What an optimal T2′ certificate looks like

Example 1: the cyanate ion with its C–O bond stretched to 1.40 Å, in 6-31G*

The cyanate ion (CNO⁻, SMILES N#C[O-]), with its C–O bond stretched from 1.21 to 1.40 Å. Its nuclei are fixed at these points, in Å:
N 0 0 −1.312
C 0 0 −0.144
O 0 0 1.256
We keep 16 electrons in 39 localized RHF/6-31G* orbitals, and freeze 6 core electrons. Filled in Hartree–Fock: 1 = sp(N), 2 = σ(N–C), 3 = πx(N–C), 4 = πy(N–C), 5 = σ(C–O), 6 = s(O), 7 = px(O), 8 = py(O). Empty: 9 = σ*(N–C), 10 = πx*(N–C), 11 = πy*(N–C), 12 = σ*(C–O). Outer (empty, and beyond the valence shells): 13–21 = s, px, py, pz, dxy, dyz, dz², dxz, dx²−y² on N; 22–30 = s, px, py, pz, dxy, dyz, dz², dxz, dx²−y² on C; 31–39 = s, px, py, pz, dxy, dyz, dz², dxz, dx²−y² on O.

H is the Hamiltonian in these orbitals, defined by its integrals rounded to doubles, and E₀ is its lowest singlet energy, in this finite basis and not the continuum. Energies are in millihartree, measured from the Hartree–Fock energy, rounded to −167.16190 hartree. Hartree–Fock means the solution that our iterations reach, which need not be the lowest. Bounds are proved, rounding errors included, and other numbers are only computed. The bounds are rounded outwards, and the windows between them come from the printed numbers. A solve can stop short of its optimum, usually by under 0.1 millihartree, so two solves of the same program can differ slightly.

A lower bound L comes from a semidefinite program that writes H − L as a sum of squares, plus terms that vanish at this electron number and spin. The P, Q and G conditions supply the squares O†O in which O is a sum of terms a_p a_q (P), of terms a†_p a†_q (Q), or of terms a†_p a_q and a constant (G). The T2′ condition supplies (C + u)†(C + u) + (C + v)(C + v)†, whose three-body parts cancel. Here C is a sum of cubic terms a†_p a_q a_r, and u and v are sums of single annihilators. We use the doublet part of T2′, in which C has spin ½ and is a sum of terms E_pq a_r, where E_pq = a†_p↑ a_q↑ + a†_p↓ a_q↓. The dual program minimizes the energy over one- and two-electron density matrices that give the vanishing terms a zero mean and no allowed square a negative one. No real state need have these relaxed density matrices. A square's mean is a quadratic form in its coefficients, so each condition says that this form's matrix has no negative eigenvalue. To write it, we normal-order the terms with respect to Hartree–Fock, and count distinct products of spin-orbital operators as orthonormal.

An upper bound comes from a trial state, for which we try two or more choices of orbitals and starting point, suggested by a rough solve with T2′, and keep the most promising. Apart from the bound, we compute the state's second-order perturbation correction, from a random sample of its terms if there are too many to sum. After the rough solve, each solve starts near the trial state's density matrices or from an earlier solution, so a relaxed value that hardly affects the lower bound can stay too close to the trial state's.

A selected-CI trial state of about 1 million determinants in localized orbitals gives E₀ ≤ −473.9, and second-order perturbation theory would lower its energy by 11.4. P, Q and G give E₀ ≥ −622.1, so the window between the bounds is 148.2 wide. Adding T2′ gives E₀ ≥ −492.2, a window of 18.3.

Where the energy is. The pair energy of two occupied orbitals is the mean of the terms of H that move an electron from each into the empty orbitals.
pair (a selection) | in the trial state | relaxed, with P, Q and G | relaxed, with T2′ too
1,1: sp(N), sp(N) | −20.6 | −30.2 | −21.7
1,3: sp(N), πx(N–C) | −19.9 | −24.8 | −21.4
2,2: σ(N–C), σ(N–C) | −13.7 | −24.0 | −14.5
2,4: σ(N–C), πy(N–C) | −23.2 | −31.6 | −24.6
3,4: πx(N–C), πy(N–C) | −37.1 | −44.0 | −38.6
4,4: πy(N–C), πy(N–C) | −22.2 | −28.9 | −23.1
5,5: σ(C–O), σ(C–O) | −22.8 | −32.7 | −23.6
5,7: σ(C–O), px(O) | −24.9 | −32.5 | −26.4
6,7: s(O), px(O) | −19.7 | −25.7 | −21.1
7,8: px(O), py(O) | −30.5 | −35.4 | −32.1
8,8: py(O), py(O) | −18.0 | −23.8 | −18.7

Where the slack is. The certificate isn't unique, since a conserved quantity such as N̂ times an annihilator can be moved between C and u and v. We move all of those out of C, which makes its coefficients traceless. A block's weight is the sum of its squared coefficients, its rank counts its orthogonal squares that weigh over 1 millihartree, and its slack is the mean of its squares in the trial state. The slacks add up to the window, apart from rounding. A spin multiplet of squares counts once in the rank, and in full in the weight. With T2′, the ranks can depend on how many squares our solver starts with, and need not be what the optimum requires. With P, Q and G alone:
block | rank | weight | slack
singlet P | 478 | 48000 | 24.08
triplet P | 367 | 100000 | 19.26
singlet Q | 24 | 2000 | 7.10
triplet Q | 2 | 220 | 0.99
singlet G | 238 | 73000 | 71.33
triplet G | 149 | 33000 | 25.41
With T2′:
block | rank | weight | slack
singlet P | 158 | 9700 | 0.23
triplet P | 97 | 6200 | 0.03
singlet Q | 2 | 100 | 0.04
triplet Q | 0 | under 1 | 0.00
singlet G | 25 | 6300 | 2.58
triplet G | 5 | 66 | 0.00
T2′ | 50 | 100000 | 15.36

Dressed annihilators. The Hartree–Fock state is annihilated by a_s if s is empty and by a†_s if s is filled. So call a_s the leading term of s, in u if s is empty and in v if it is filled. Let Z be the Gram matrix of the T2′ squares' coefficients, shared equally between the two spins, and let W be its block on the leading terms. Column s of Z W⁻¹ defines a square τ_s with the coefficient 1 on the leading term of s and 0 on the other leading terms. With no repulsion, W could be f − μ on the empty orbitals and μ − f on the filled ones, for the Fock matrix f and a Fermi level μ. The table compares them, for the valence orbitals and one outer orbital of each type. It then gives, in thousandths, the trial state's mean of the leading term's square alone (n_s or 1 − n_s, for one spin), its mean of τ_s, and the mean of τ_s at the relaxed density matrices of P, Q and G, where a negative value is a violation. We start the solver with each W_ss near |f_ss − μ|. We stop it once the bound has settled, so a W_ss that hardly affects the bound can still be well off its optimal value.
orbital (a selection) | f_ss | W_ss | leading term alone | τ_s | τ_s, relaxed
1 sp(N) | −378 | 351 | 16.5 | 0.90 | −7.8
2 σ(N–C) | −898 | 802 | 12.6 | 0.64 | −9.6
3 πx(N–C) | −231 | 261 | 33.1 | 1.18 | −10.6
4 πy(N–C) | −231 | 261 | 33.1 | 1.18 | −10.6
5 σ(C–O) | −691 | 646 | 22.4 | 0.86 | −15.0
6 s(O) | −706 | 640 | 11.6 | 0.65 | −8.8
7 px(O) | −218 | 212 | 22.5 | 1.49 | −2.9
8 py(O) | −218 | 212 | 22.5 | 1.49 | −2.9
9 σ*(N–C) | 1387 | 822 | 10.2 | 0.49 | −4.2
10 πx*(N–C) | 577 | 116 | 37.0 | 1.65 | −17.0
11 πy*(N–C) | 577 | 116 | 37.0 | 1.65 | −17.0
12 σ*(C–O) | 821 | 283 | 22.3 | 1.18 | −7.8
13 outer s(N) | 2084 | 1528 | 3.2 | 0.13 | −0.3
14 outer px(N) | 1268 | 769 | 3.3 | 0.20 | −0.6
17 outer dxy(N) | 2323 | 1787 | 2.0 | 0.10 | −1.1
22 outer s(C) | 1050 | 595 | 1.6 | 0.24 | −0.4
23 outer px(C) | 1016 | 566 | 2.2 | 0.22 | −0.3
26 outer dxy(C) | 2236 | 1700 | 1.2 | 0.10 | −0.8
31 outer s(O) | 2364 | 1780 | 3.6 | 0.13 | −0.6
32 outer px(O) | 1548 | 1010 | 6.7 | 0.20 | −0.9
35 outer dxy(O) | 2387 | 1847 | 2.3 | 0.09 | −1.1

Off the diagonal:
orbitals (a selection) | f_st | W_st
5,6 (occupied) | −320 | 269
1,2 (occupied) | −180 | 158
4,8 (occupied) | −69 | 58
2,5 (occupied) | −63 | 57
20,29 (empty) | 550 | 516
13,19 (empty) | 491 | 458
27,36 (empty) | 478 | 443
31,37 (empty) | 404 | 370

Double excitations. If the state has the amplitude t on the excitation i↑ j↓ → a↑ b↓, then to first order τ_a needs the term −t E_bj a_i and τ_i the term t E_jb a_a, in order to vanish on it. First-order perturbation theory with the diagonal of f gives t = −(ai|bj)/Δ, where Δ = f_aa + f_bb − f_ii − f_jj. The trial state's counterpart is ⟨a†_a↑ a†_b↓ a_j↓ a_i↑⟩.
i,j → a,b (a selection) | (ai|bj) | Δ | first-order t | trial state | coefficient in τ_a | in τ_i
1,1 → 10,10: sp(N), sp(N) → πx*(N–C), πx*(N–C) | 48 | 1910 | −0.025 | −0.029 | 0.035 | −0.042
1,1 → 13,13: sp(N), sp(N) → outer s(N), outer s(N) | 82 | 4924 | −0.017 | −0.022 | 0.023 | −0.016
1,1 → 13,16: sp(N), sp(N) → outer s(N), outer pz(N) | −64 | 4114 | 0.016 | 0.022 | −0.024 | 0.012
1,1 → 16,16: sp(N), sp(N) → outer pz(N), outer pz(N) | 70 | 3304 | −0.021 | −0.029 | 0.031 | −0.021
2,2 → 9,9: σ(N–C), σ(N–C) → σ*(N–C), σ*(N–C) | 152 | 4570 | −0.033 | −0.037 | 0.037 | −0.035
2,3 → 9,10: σ(N–C), πx(N–C) → σ*(N–C), πx*(N–C) | 110 | 3093 | −0.036 | −0.036 | 0.037 | −0.035
3,3 → 10,10: πx(N–C), πx(N–C) → πx*(N–C), πx*(N–C) | 137 | 1616 | −0.085 | −0.098 | 0.106 | −0.109
3,4 → 10,11: πx(N–C), πy(N–C) → πx*(N–C), πy*(N–C) | 109 | 1616 | −0.067 | −0.065 | 0.077 | −0.077
5,5 → 12,12: σ(C–O), σ(C–O) → σ*(C–O), σ*(C–O) | 186 | 3024 | −0.062 | −0.074 | 0.073 | −0.075
5,7 → 12,32: σ(C–O), px(O) → σ*(C–O), outer px(O) | 84 | 3278 | −0.026 | −0.022 | 0.024 | −0.024
6,6 → 12,12: s(O), s(O) → σ*(C–O), σ*(C–O) | 59 | 3054 | −0.019 | −0.022 | 0.025 | −0.032
7,5 → 10,12: px(O), σ(C–O) → πx*(N–C), σ*(C–O) | −72 | 2307 | 0.031 | 0.037 | −0.040 | 0.045
7,7 → 10,10: px(O), px(O) → πx*(N–C), πx*(N–C) | 50 | 1590 | −0.031 | −0.036 | 0.043 | −0.047
7,7 → 10,32: px(O), px(O) → πx*(N–C), outer px(O) | −53 | 2561 | 0.021 | 0.022 | −0.020 | 0.020
7,7 → 32,32: px(O), px(O) → outer px(O), outer px(O) | 136 | 3532 | −0.039 | −0.040 | 0.045 | −0.022
7,8 → 10,11: px(O), py(O) → πx*(N–C), πy*(N–C) | 42 | 1590 | −0.026 | −0.027 | 0.035 | −0.038
7,8 → 32,33: px(O), py(O) → outer px(O), outer py(O) | 105 | 3532 | −0.030 | −0.028 | 0.032 | −0.017

Other terms. These are the largest coefficients of E_pq a_r in some of the τ_s. Before each we give the integral (sr|pq), to which its product with a†_s contributes.

τ_6, led by s(O):
p,q,r | (sr|pq) | coefficient
34,34,6: outer pz(O), outer pz(O), s(O) | 596 | −0.09
12,37,6: σ*(C–O), outer dz²(O), s(O) | 73 | −0.09
6,6,6: s(O), s(O), s(O) | 837 | −0.08
31,34,6: outer s(O), outer pz(O), s(O) | 103 | −0.08
31,31,6: outer s(O), outer s(O), s(O) | 627 | −0.07
6,6,12: s(O), s(O), σ*(C–O) | 61 | −0.07
37,37,6: outer dz²(O), outer dz²(O), s(O) | 708 | −0.06
33,33,6: outer py(O), outer py(O), s(O) | 625 | −0.06

τ_8, led by py(O):
p,q,r | (sr|pq) | coefficient
33,33,8: outer py(O), outer py(O), py(O) | 619 | −0.19
39,39,8: outer dx²−y²(O), outer dx²−y²(O), py(O) | 641 | −0.16
35,35,8: outer dxy(O), outer dxy(O), py(O) | 641 | −0.16
6,6,8: s(O), s(O), py(O) | 689 | −0.15
36,36,8: outer dyz(O), outer dyz(O), py(O) | 647 | −0.15
31,31,8: outer s(O), outer s(O), py(O) | 586 | −0.14
6,6,11: s(O), s(O), πy*(N–C) | 130 | −0.14
35,35,11: outer dxy(O), outer dxy(O), πy*(N–C) | 99 | −0.14

τ_10, led by πx*(N–C):
p,q,r | (sr|pq) | coefficient
1,1,3: sp(N), sp(N), πx(N–C) | 157 | 0.15
6,6,7: s(O), s(O), px(O) | 130 | 0.15
7,7,7: px(O), px(O), px(O) | 113 | 0.14
39,39,7: outer dx²−y²(O), outer dx²−y²(O), px(O) | 99 | 0.12
35,35,7: outer dxy(O), outer dxy(O), px(O) | 99 | 0.12
32,32,7: outer px(O), outer px(O), px(O) | 102 | 0.12
33,33,7: outer py(O), outer py(O), px(O) | 89 | 0.11
1,1,14: sp(N), sp(N), outer px(N) | −116 | 0.11

τ_12, led by σ*(C–O):
p,q,r | (sr|pq) | coefficient
6,6,6: s(O), s(O), s(O) | 61 | 0.12
6,6,5: s(O), s(O), σ(C–O) | −171 | −0.09
12,5,28: σ*(C–O), σ(C–O), outer dz²(C) | −43 | 0.09
8,8,5: py(O), py(O), σ(C–O) | −149 | −0.08
7,7,5: px(O), px(O), σ(C–O) | −149 | −0.08
5,5,12: σ(C–O), σ(C–O), σ*(C–O) | 716 | 0.08
12,5,5: σ*(C–O), σ(C–O), σ(C–O) | 186 | 0.07
1,1,1: sp(N), sp(N), sp(N) | 38 | 0.07

How the squares rebuild H. The term a†_s↑ a†_p↓ a_q↓ a_r↑ has the coefficient (sr|pq) in H. The T2′ squares supply it through products of a cubic term with a single operator from u or v, which can carry any of the four indices, and through products of two cubic terms. Up to rounding, the parts in each row add up to the integral.
integral (a selection) | value | single s | single r | single p | single q | two cubic terms | P | Q and G
(2,4|2,4) | 86 | 28 | 9 | 28 | 9 | 7 | 1 | 5
(2,9|2,9) | 152 | 27 | 33 | 27 | 33 | 4 | 4 | 22
(5,12|5,12) | 186 | 46 | 22 | 46 | 22 | 15 | 4 | 30
(5,12|34,12) | 91 | 29 | 0 | 22 | −6 | 14 | 0 | 32
(6,8|6,8) | 116 | 38 | 6 | 38 | 6 | 0 | 1 | 26
(6,8|31,33) | 89 | 37 | 15 | 7 | 13 | 14 | 0 | 4
(6,8|39,8) | −84 | −3 | −5 | −57 | −3 | −3 | 0 | −13
(22,23|22,23) | 88 | 2 | −3 | 2 | −3 | 17 | 71 | 3

Example 2: nitrosamine with its N2–O bond stretched to 1.60 Å, in 6-31G

The definitions and methods carry over from above, with every symbol now referring to this example.

Nitrosamine (H₂N₂O, SMILES NN=O, with its heavy atoms numbered from the left), with its N2–O bond stretched from 1.22 to 1.60 Å. Its nuclei are fixed at these points, in Å:
N1 0.066 −1.116 0
N2 −0.56 0.031 0
O 0.358 1.342 0
H4 1.086 −1.182 0
H5 −0.492 −1.954 0
We keep 18 electrons in 28 localized RHF/6-31G orbitals, and freeze 6 core electrons. Filled in Hartree–Fock: 1 = σ(N1–N2), 2 = πz(N1–N2), 3 = σ(N1–H4), 4 = σ(N1–H5), 5 = sp(N2), 6 = σ(N2–O), 7 = s(O), 8 = p(O), 9 = pz(O). Empty: 10 = σ*(N1–N2), 11 = πz*(N1–N2), 12 = σ*(N1–H4), 13 = σ*(N1–H5), 14 = σ*(N2–O). Outer (empty, and beyond the valence shells): 15–18 = s, px, py, pz on N1; 19–22 = s, px, py, pz on N2; 23–26 = s, px, py, pz on O; 27 = s on H4; 28 = s on H5.

Energies are in millihartree, measured from the Hartree–Fock energy, rounded to −184.65719 hartree.

A selected-CI trial state of about 1 million determinants in localized orbitals gives E₀ ≤ −402.9, and second-order perturbation theory would lower its energy by 6.4. P, Q and G give E₀ ≥ −529.1, so the window between the bounds is 126.2 wide. Adding T2′ gives E₀ ≥ −417.1, a window of 14.2.

Where the energy is.
pair (a selection) | in the trial state | relaxed, with P, Q and G | relaxed, with T2′ too
1,1: σ(N1–N2), σ(N1–N2) | −15.3 | −21.9 | −15.8
1,2: σ(N1–N2), πz(N1–N2) | −23.6 | −29.3 | −24.2
2,2: πz(N1–N2), πz(N1–N2) | −16.5 | −22.2 | −16.8
2,4: πz(N1–N2), σ(N1–H5) | −11.4 | −15.9 | −12.0
3,3: σ(N1–H4), σ(N1–H4) | −18.0 | −24.9 | −18.5
4,4: σ(N1–H5), σ(N1–H5) | −17.9 | −24.9 | −18.5
5,5: sp(N2), sp(N2) | −13.8 | −20.9 | −14.4
6,6: σ(N2–O), σ(N2–O) | −22.3 | −27.5 | −23.0
6,9: σ(N2–O), pz(O) | −37.0 | −39.4 | −37.1
8,9: p(O), pz(O) | −15.6 | −17.0 | −16.2
9,9: pz(O), pz(O) | −14.2 | −16.8 | −14.0

Where the slack is. With P, Q and G alone:
block | rank | weight | slack
singlet P | 179 | 13000 | 10.04
triplet P | 128 | 26000 | 10.33
singlet Q | 32 | 3000 | 11.60
triplet Q | 9 | 990 | 3.63
singlet G | 180 | 35000 | 68.74
triplet G | 110 | 14000 | 21.76
With T2′:
block | rank | weight | slack
singlet P | 72 | 5100 | 0.14
triplet P | 45 | 3000 | 0.01
singlet Q | 9 | 990 | 0.52
triplet Q | 0 | under 1 | 0.00
singlet G | 23 | 3800 | 2.11
triplet G | 7 | 94 | 0.01
T2′ | 31 | 43000 | 11.35

Dressed annihilators. Here W is nearly singular, so in forming the τ_s we don't count the leading term of 8.
orbital (a selection) | f_ss | W_ss | leading term alone | τ_s | τ_s, relaxed
1 σ(N1–N2) | −1103 | 669 | 17.1 | 0.63 | −11.1
2 πz(N1–N2) | −571 | 206 | 27.1 | 2.05 | −25.7
3 σ(N1–H4) | −939 | 557 | 13.2 | 0.52 | −8.7
4 σ(N1–H5) | −948 | 570 | 13.4 | 0.54 | −9.3
5 sp(N2) | −711 | 266 | 22.4 | 1.52 | −11.1
6 σ(N2–O) | −749 | 368 | 65.1 | 1.97 | −17.6
7 s(O) | −1084 | 575 | 9.9 | 0.60 | −7.6
8 p(O) | −453 | 30 | 12.3 | – | –
9 pz(O) | −446 | 72 | 121.2 | 5.85 | −33.6
10 σ*(N1–N2) | 599 | 452 | 17.7 | 0.76 | −11.7
11 πz*(N1–N2) | 105 | 30 | 136.0 | 9.15 | −47.9
12 σ*(N1–H4) | 507 | 409 | 12.2 | 0.72 | −5.1
13 σ*(N1–H5) | 512 | 412 | 10.7 | 0.55 | −2.8
14 σ*(N2–O) | 294 | 144 | 77.9 | 3.52 | −14.5
15 outer s(N1) | 1311 | 1193 | 1.2 | 0.11 | −0.5
16 outer px(N1) | 1106 | 1014 | 1.6 | 0.14 | −0.6
23 outer s(O) | 1584 | 1353 | 4.5 | 0.17 | −1.2
24 outer px(O) | 1321 | 1090 | 6.4 | 0.22 | −1.6
27 outer s(H4) | 822 | 749 | 1.1 | 0.18 | −0.1

Off the diagonal:
orbitals (a selection) | f_st | W_st
6,7 (occupied) | −235 | 181
1,5 (occupied) | −195 | 170
5,6 (occupied) | −178 | 145
3,4 (occupied) | −164 | 144
13,28 (empty) | 389 | 319
12,27 (empty) | 372 | 305
10,17 (empty) | −174 | −136
15,19 (empty) | −163 | −151

Double excitations.
i,j → a,b (a selection) | (ai|bj) | Δ | first-order t | trial state | coefficient in τ_a | in τ_i
1,1 → 10,10: σ(N1–N2), σ(N1–N2) → σ*(N1–N2), σ*(N1–N2) | 190 | 3404 | −0.056 | −0.065 | 0.064 | −0.068
1,2 → 10,11: σ(N1–N2), πz(N1–N2) → σ*(N1–N2), πz*(N1–N2) | 119 | 2378 | −0.050 | −0.046 | 0.054 | −0.057
2,2 → 11,11: πz(N1–N2), πz(N1–N2) → πz*(N1–N2), πz*(N1–N2) | 123 | 1352 | −0.091 | −0.079 | 0.080 | −0.131
2,2 → 18,18: πz(N1–N2), πz(N1–N2) → outer pz(N1), outer pz(N1) | 93 | 2880 | −0.032 | −0.032 | 0.036 | −0.013
3,2 → 12,18: σ(N1–H4), πz(N1–N2) → σ*(N1–H4), outer pz(N1) | −70 | 2886 | 0.024 | 0.023 | −0.024 | 0.021
3,3 → 12,12: σ(N1–H4), σ(N1–H4) → σ*(N1–H4), σ*(N1–H4) | 167 | 2892 | −0.058 | −0.075 | 0.064 | −0.067
4,2 → 13,18: σ(N1–H5), πz(N1–N2) → σ*(N1–H5), outer pz(N1) | −70 | 2900 | 0.024 | 0.023 | −0.024 | 0.020
4,4 → 13,13: σ(N1–H5), σ(N1–H5) → σ*(N1–H5), σ*(N1–H5) | 168 | 2920 | −0.058 | −0.074 | 0.065 | −0.064
5,5 → 10,10: sp(N2), sp(N2) → σ*(N1–N2), σ*(N1–N2) | 48 | 2620 | −0.018 | −0.024 | 0.028 | −0.032
5,5 → 11,11: sp(N2), sp(N2) → πz*(N1–N2), πz*(N1–N2) | 75 | 1632 | −0.046 | −0.046 | 0.045 | −0.096
5,5 → 20,20: sp(N2), sp(N2) → outer px(N2), outer px(N2) | 73 | 3446 | −0.021 | −0.026 | 0.030 | −0.014
6,6 → 14,14: σ(N2–O), σ(N2–O) → σ*(N2–O), σ*(N2–O) | 180 | 2086 | −0.086 | −0.102 | 0.126 | −0.124
6,9 → 11,14: σ(N2–O), pz(O) → πz*(N1–N2), σ*(N2–O) | −8 | 1594 | 0.005 | 0.034 | −0.022 | 0.013
7,7 → 14,14: s(O), s(O) → σ*(N2–O), σ*(N2–O) | 109 | 2756 | −0.040 | −0.033 | 0.050 | −0.076
8,8 → 14,14: p(O), p(O) → σ*(N2–O), σ*(N2–O) | 31 | 1494 | −0.021 | −0.024 | 0.042 | –
8,8 → 24,24: p(O), p(O) → outer px(O), outer px(O) | 110 | 3548 | −0.031 | −0.035 | 0.037 | –
8,9 → 24,26: p(O), pz(O) → outer px(O), outer pz(O) | 94 | 3475 | −0.027 | −0.022 | 0.031 | –
9,5 → 11,14: pz(O), sp(N2) → πz*(N1–N2), σ*(N2–O) | 6 | 1556 | −0.004 | −0.041 | 0.014 | −0.006
9,6 → 11,14: pz(O), σ(N2–O) → πz*(N1–N2), σ*(N2–O) | −82 | 1594 | 0.051 | 0.114 | −0.117 | 0.112
9,9 → 11,11: pz(O), pz(O) → πz*(N1–N2), πz*(N1–N2) | 58 | 1102 | −0.053 | −0.096 | −0.008 | −0.030
9,9 → 11,26: pz(O), pz(O) → πz*(N1–N2), outer pz(O) | −52 | 2252 | 0.023 | 0.028 | −0.024 | 0.029
9,9 → 26,26: pz(O), pz(O) → outer pz(O), outer pz(O) | 140 | 3402 | −0.041 | −0.028 | 0.050 | −0.011

Other terms.

τ_9, led by pz(O):
p,q,r | (sr|pq) | coefficient
7,9,7: s(O), pz(O), s(O) | 138 | −0.51
8,8,11: p(O), p(O), πz*(N1–N2) | 113 | −0.51
7,7,11: s(O), s(O), πz*(N1–N2) | 132 | −0.47
7,7,9: s(O), s(O), pz(O) | 712 | −0.46
23,23,9: outer s(O), outer s(O), pz(O) | 579 | −0.45
23,23,11: outer s(O), outer s(O), πz*(N1–N2) | 86 | −0.41
24,24,11: outer px(O), outer px(O), πz*(N1–N2) | 89 | −0.41
25,25,11: outer py(O), outer py(O), πz*(N1–N2) | 86 | −0.35

τ_11, led by πz*(N1–N2):
p,q,r | (sr|pq) | coefficient
7,7,9: s(O), s(O), pz(O) | 132 | 0.63
8,8,9: p(O), p(O), pz(O) | 113 | 0.57
23,23,9: outer s(O), outer s(O), pz(O) | 86 | 0.55
5,11,5: sp(N2), πz*(N1–N2), sp(N2) | 75 | 0.53
7,9,7: s(O), pz(O), s(O) | 43 | 0.49
26,26,9: outer pz(O), outer pz(O), pz(O) | 104 | 0.49
9,9,9: pz(O), pz(O), pz(O) | 116 | 0.48
24,24,9: outer px(O), outer px(O), pz(O) | 89 | 0.46

How the squares rebuild H.
integral (a selection) | value | single s | single r | single p | single q | two cubic terms | P | Q and G
(1,10|1,10) | 190 | 42 | 32 | 42 | 32 | 5 | 1 | 37
(6,14|6,14) | 180 | 37 | 20 | 37 | 20 | 26 | 0 | 40
(7,8|7,8) | 151 | 14 | 4 | 14 | 4 | 6 | 0 | 109
(7,8|23,24) | 88 | 35 | 4 | 5 | 25 | 17 | 0 | 0
(7,9|7,9) | 138 | 59 | 2 | 59 | 2 | 2 | 0 | 14
(7,9|7,26) | −45 | −11 | −1 | −11 | −17 | −1 | 0 | −3
(7,9|23,26) | 101 | 57 | 7 | 4 | 15 | 16 | 1 | 0
(7,23|14,25) | 77 | 8 | 26 | −1 | 21 | 2 | 1 | 19
(9,26|14,25) | 80 | 1 | 28 | −1 | 29 | 3 | 1 | 19
(11,22|11,22) | 99 | 0 | 37 | 0 | 37 | 4 | 5 | 16
(19,22|19,22) | 95 | 4 | 6 | 4 | 6 | 18 | 56 | 1